Weighted cluster bounds for the t–J–V model on the chain of linked triangles at n = 5/6

Spin-½ electrons move on an infinite one-dimensional lattice with sites A, B and C in each cell, and the operators c are projected so that no site is doubly occupied. Each cell's bonds, with the far end's cell offset in brackets, are of three types:
  α (in triangles): A–B, B–C, with t = −1, V = 0.5, J = 2
  β (in triangles): A–C, with t = −1, V = 0.5, J = 2
  γ (links): C–A(1), with t = −0.5, V = 0.25, J = 0.5
Coordination numbers are 3 for A and C, and 2 for B.

  H = Σ_bonds [−t T_ij + V n_i n_j + J(S_i·S_j − (1/4) n_i n_j)],

with T_ij = Σ_σ (c†_iσ c_jσ + h.c.), n_i = n_i↑ + n_i↓ and S_i the spin at i. There are n = 5/6 electrons per site, or 5/2 per cell, and e is the ground-state energy per site. How well do clusters of 2 to 10 sites bound e from below?

Bounds are rounded outwards (lower ones down, upper ones up), and levels are rounded down unless marked “about”; a tiny safety margin can shift even round values. Unless stated otherwise, gaps and percentages come from the printed numbers.

Single bonds. Sharing each site's terms equally among its bonds writes H − μ Σ n_i, with μ = −1.2, as a sum of two-site operators h.
  α, 2 per cell (1 = A, 2 = B): h = T_12 + 2 S_1·S_2 + 0.4 n_1 + 0.6 n_2. With N = 0 to 2 electrons the lowest levels are 0, 0.5 − 0.1√101 ≥ −0.5050 and −0.5.
  β, 1 per cell (1 = A, 2 = C): h = T_12 + 2 S_1·S_2 + 0.4(n_1 + n_2). The levels are 0, −0.6 and −0.7.
  γ, 1 per cell (1 = C, 2 = A): h = 0.5 T_12 + 0.5 S_1·S_2 + 0.125 n_1 n_2 + 0.4(n_1 + n_2). The levels are 0, −0.1 and 0.55.
A cell has ⟨Σ n_i⟩ = 2.5, so e ≥ [2 × (−0.505) − 0.7 − 0.1 − 1.2 × 2.5]/3 ≥ −1.6034.

Upper bounds come from trial states. Uncorrelated sites, filled at random, have energy 25/864. A Fermi sea with one fixed spin direction on each site in a doubled cell (a net spin of 0.09 per site, densities that differ by up to 0.44 on equivalent sites) gives e ≤ −0.37499. Matrix-product states of bond dimension 16, 40 and 100 give e ≤ −0.71089, −0.71140 and −0.71149. A gap is the distance from a lower bound to −0.71149, relative to the energy 25/864 + 0.71149 ≈ 0.74043 gained over the uncorrelated sites.

Anderson's clusters. Averaging a ground state over the lattice's symmetries keeps its energy and gives equivalent terms equal means. The equivalent sites are A ~ C. So if a cluster operator h has the same total coefficient, for each type of term, as one cell of H − μ Σ n_i, then 3e − 2.5μ = ⟨h⟩, which is at least the lowest level λ of h over all sectors of particle number and Sᶻ. Each bound has its own best μ, and a cluster's means refer to a mixture of the lowest states of h with the right density. Several clusters (I, II, …) may share h, and then their λ add. In equal sharing, each of them counts once for every symmetric copy that it has per cell. The table gives the lower bound on e when each total is shared equally, and when the shares are optimized. Sites are named by position, so B1 is site B of cell 1.
row | sites | shape | bonds | largest sector | equal weights | optimized | gap | seconds
(a) | A0 B0 C0; B0 C0 A1 | triangle; path | 2α 1β; 1α 1γ | 6 | −1.07830 | −0.79167 | 11% | <0.1
(b) | A0 B0 C0 A1 | triangle, one dangling site | 2α 1β 1γ | 12 | −0.79465 | −0.74128 | 4.0% | <0.1
(c) | A0 B0 C0 A1 B1 | triangle, two dangling sites | 3α 1β 1γ | 30 | −0.96650 | −0.74128 | 4.0% | 0.1
(d) | C0 A1 B1 C1 A2 | triangle, two dangling sites | 2α 1β 2γ | 30 | −0.83440 | −0.74106 | 4.0% | <0.1
(e) | A0 B0 C0 A1 B1 C1 | two triangles | 4α 2β 1γ | 90 | −0.78170 | −0.72236 | 1.5% | <0.1
(f) | A0 B0 C0 A1 B1 C1 A2 | two triangles, one dangling site | 4α 2β 2γ | 210 | −0.75872 | −0.72132 | 1.3% | 0.4
(g) | A0 B0 C0 A1 B1 C1 A2 B2 | two triangles, two dangling sites | 5α 2β 2γ | 560 | −0.85918 | −0.72101 | 1.3% | 0.8
(h) | C0 A1 B1 C1 A2 B2 C2 A3 | two triangles, two dangling sites | 4α 2β 3γ | 560 | −0.77177 | −0.72031 | 1.2% | 0.6
(i) | A0 B0 C0 A1 B1 C1 A2 B2 C2 | three triangles | 6α 3β 2γ | 1680 | −0.74129 | −0.71669 | 0.70% | 0.9
(j) | A0 B0 C0 A1 B1 C1 A2 B2 C2 A3 | three triangles, one dangling site | 6α 3β 3γ | 4200 | −0.74311 | −0.71648 | 0.67% | 16
With equal weights (c), (d), (g), (h) and (j) each lose to some smaller cluster. Optimized, (d) with 5 sites beats every equal-weight row.

Number the sites as listed, from 1. Row (a) has bonds α 12 23, β 13 in I and α 12, γ 23 in II. Its optimized weights, at μ = 1.25, round to
  h on I = 2(T_12 + T_23)/2 + T_13 + 4(S_1·S_2 + S_2·S_3)/2 + 2 S_1·S_3 − 2(n_1 + n_3)/2 − n_2.
  h on II = 0.5 T_23 + 0.5 S_2·S_3 + 0.125 n_2 n_3 − 0.25 n_2 − 0.25 n_3 − 0.25 n_1.
With 0, 1, 2, … electrons the lowest levels are about 0.00, −2.00, −4.500, −4.500 on I; 0.00, −0.75, −1.000, −1.000 on II. The proved minima give e ≥ [−4.50001 − 1.00001 + 1.25 × 2.5]/3 ≥ −0.79168. Keeping more decimals of the minima gives −0.79167.

Row (d) has bonds α 23 34, β 24, γ 12 45. Its optimized weights, at μ = 0.98, round to
  h = 2(T_23 + T_34)/2 + T_24 + 0.5(T_12 + T_45)/2 + 4(S_2·S_3 + S_3·S_4)/2 + 2 S_2·S_4 + 0.5(S_1·S_2 + S_4·S_5)/2 + 0.125(n_1 n_2 + n_4 n_5)/2 − 0.1(n_1 + n_5)/2 − 1.86(n_2 + n_4)/2 − 0.98 n_3.
The levels are about 0.00, −1.97, −4.43, −4.670, −4.673, −4.55. The proved minimum gives e ≥ [−4.67318 + 0.98 × 2.5]/3 = −0.74106.

Row (e) has bonds α 12 23 45 56, β 13 46, γ 34. Its optimized weights, at μ = 1.09, round to
  h = 0.979(T_12 + T_56)/2 + 1.021(T_23 + T_45)/2 + (T_13 + T_46)/2 + 0.5 T_34 + 1.816(S_1·S_2 + S_5·S_6)/2 + 2.184(S_2·S_3 + S_4·S_5)/2 + 2(S_1·S_3 + S_4·S_6)/2 + 0.5 S_3·S_4 + 0.125 n_3 n_4 − 0.759(n_1 + n_6)/2 − 1.421(n_3 + n_4)/2 − 1.09(n_2 + n_5)/2.
The levels are about 0.00, −1.54, −2.79, −3.83, −4.892, −4.892, −4.892. The proved minimum gives e ≥ [−4.89231 + 1.09 × 2.5]/3 ≥ −0.72244. A separate certificate, not shown, has less rounded coefficients, and its own minimum over all particle numbers gives −0.72236.

Row (i) has bonds α 12 23 45 56 78 89, β 13 46 79, γ 34 67. In its certificate, at μ = 1.058, h is the sum over rows of the coefficient times the average of the operators.
operators | equal share | mean at equal shares (uncertified) | optimized coefficient, rounded
T_ij on α bonds, total 2:
  T_12, T_89 | 1/3 | 0.14 | 0.464
  T_23, T_78 | 1/3 | −0.33 | 0.492
  T_45, T_56 | 1/3 | −0.17 | 1.044
T_ij on β bonds, total 1:
  T_13, T_79 | 2/3 | −0.33 | 0.464
  T_46 | 1/3 | −0.14 | 0.536
S_i·S_j on α bonds, total 4:
  S_1·S_2, S_8·S_9 | 1/3 | −0.65 | 0.963
  S_2·S_3, S_7·S_8 | 1/3 | −0.05 | 1.149
  S_4·S_5, S_5·S_6 | 1/3 | −0.34 | 1.888
S_i·S_j on β bonds, total 2:
  S_1·S_3, S_7·S_9 | 2/3 | −0.05 | 1.103
  S_4·S_6 | 1/3 | 0.03 | 0.897
n_i on A and C, total −2.116:
  n_1, n_9 | 1/3 | 0.93 | −0.371
  n_3, n_7 | 1/3 | 0.60 | −0.635
  n_4, n_6 | 1/3 | 0.83 | −1.11
n_i on B, total −1.058:
  n_2, n_8 | 2/3 | 0.93 | −0.532
  n_5 | 1/3 | 0.91 | −0.526
The terms that leave no choice add 0.5(T_34 + T_67)/2 + 0.5(S_3·S_4 + S_6·S_7)/2 + 0.125(n_3 n_4 + n_6 n_7)/2.
The levels are about 0.00, −1.17, −2.42, −3.00, −3.63, −4.14, −4.763, −4.795, −4.795, −4.765. The proved minimum gives e ≥ [−4.79510 + 1.058 × 2.5]/3 = −0.71670. A separate certificate with less rounded coefficients gives −0.71669. Equal weights let ⟨S_2·S_3⟩ exceed ⟨S_1·S_2⟩ by 0.60, and the optimum brings both to about −0.40.

Reweighting (i) gains 0.02460, or 83% of its gap at equal weights. By the unrounded bounds of separate runs, reweighting only S_i·S_j gives 75% of that gain, only n_i gives 60% and only T_ij gives 43%. Reweighting all but S_i·S_j gives 64%, all but n_i gives 89% and all but T_ij gives 97%.

The gap 0.00520 of (i) splits among the terms of H by the difference of their uncertified means:
term | coefficient per site | mean in the bound | in the best trial state | part of the gap
T_ij on α bonds | 2/3 | −0.0356 | −0.0446 | −0.0060
T_ij on β bonds | 1/3 | −0.4216 | −0.4039 | 0.0059
T_ij on γ bonds | 1/6 | −0.3931 | −0.3702 | 0.0038
S_i·S_j on α bonds | 4/3 | −0.3993 | −0.3929 | 0.0085
S_i·S_j on β bonds | 2/3 | 0.0587 | 0.0456 | −0.0087
S_i·S_j on γ bonds | 1/6 | −0.0934 | −0.0858 | 0.0013
n_i n_j on γ bonds | 1/24 | 0.5268 | 0.5355 | 0.0004

Result: −0.71648 ≤ e ≤ −0.71149, a gap of 0.67%. The lower bound comes from row (j), by a separate certificate that is not shown. The best mean-field energy found, −0.37499, is too high by 0.33650 to 0.34149.